Gap of an Ising-like XXZ ferromagnet on the star lattice 3.12.12

Spins ½ sit on the star lattice 3.12.12 (each site has 2 triangle bonds and 1 linking bond). H sums a term h over the bonds: P + (3/2)Q, where P projects on |↑↑⟩ − |↓↓⟩ and Q on the singlet. Bound the least nonzero level Δ in the limit of large tori.

All bounds are rounded outwards (lower ones down, upper ones up). The percentage width comes from the printed bounds.

In Pauli matrices, h = 5/8 − (5/8)XX′ − (1/8)YY′ − (1/8)ZZ′. The two uniform products of |↑⟩ ± |↓⟩ have zero energy, and overlap by 0 per site.

Upper bounds. Call one ground state's spin 0 and the orthogonal spin 1. Then h gives 01 the energy 5/4, with amplitude −1/4 for 01 ↔ 10. Waves of a few flips become orthogonal to both ground states on large tori. One flip spread evenly over all sites costs 3 × 1 = 3.

Lower bounds come from H² ≥ γH. In H², products of disjoint bonds are ≥ 0, and adjacent ones obey {h,h′} ≥ −c(h + h′), with c set by the worse parity sector of three spins:
on ↑↑↑, ↓↓↑, ↓↑↓, ↑↓↓: h + h′ = [[4,−2,0,−2], [−2,5,−3,0], [0,−3,6,−3], [−2,0,−3,5]]/4, {h,h′} = [[8,−10,12,−10], [−10,12,−15,13], [12,−15,18,−15], [−10,13,−15,12]]/16, c = 1/20
Also h ≤ h² ≤ (3/2)h. So each bond is left with γ = 1 − 4 × 0.05, and Δ ≥ 4/5.

Knabe's argument squares the star of bonds at each site, which counts each adjacent pair once and each h² twice. The star of 3 has gap (5 − √7)/2 ≥ 1.177. Then each bond is left with γ = 1.177 + 1.177 − 3/2, and Δ ≥ 0.854.
The triangles of bonds have gap 2. Square each instead, correct the count of h², and pay c for the adjacent pairs left over. Then the weakest bonds, the linking ones, are left with γ = 1 − 4 × 0.05, and Δ ≥ 4/5.

A semidefinite program instead splits H² − γH, sharing out its nearby products and each P and Q among clusters so that every cluster's operator is ≥ 0:
clusters added | shapes so far | unknown weights | Δ ≥ | seconds
three connected sites | 2 | 6 | 1.17 | 0.03
a site with its neighbours and all their mutual bonds | 3 | 16 | 1.19 | 0.05
all connected sets of 4 | 5 | 28 | 1.23 | 0.06
all connected sets of 5 | 8 | 69 | 1.23 | 0.1
Without the products of disjoint bonds, the last row would give 1.19.

So 1.23 ≤ Δ ≤ 3, a width of 59% of the upper bound.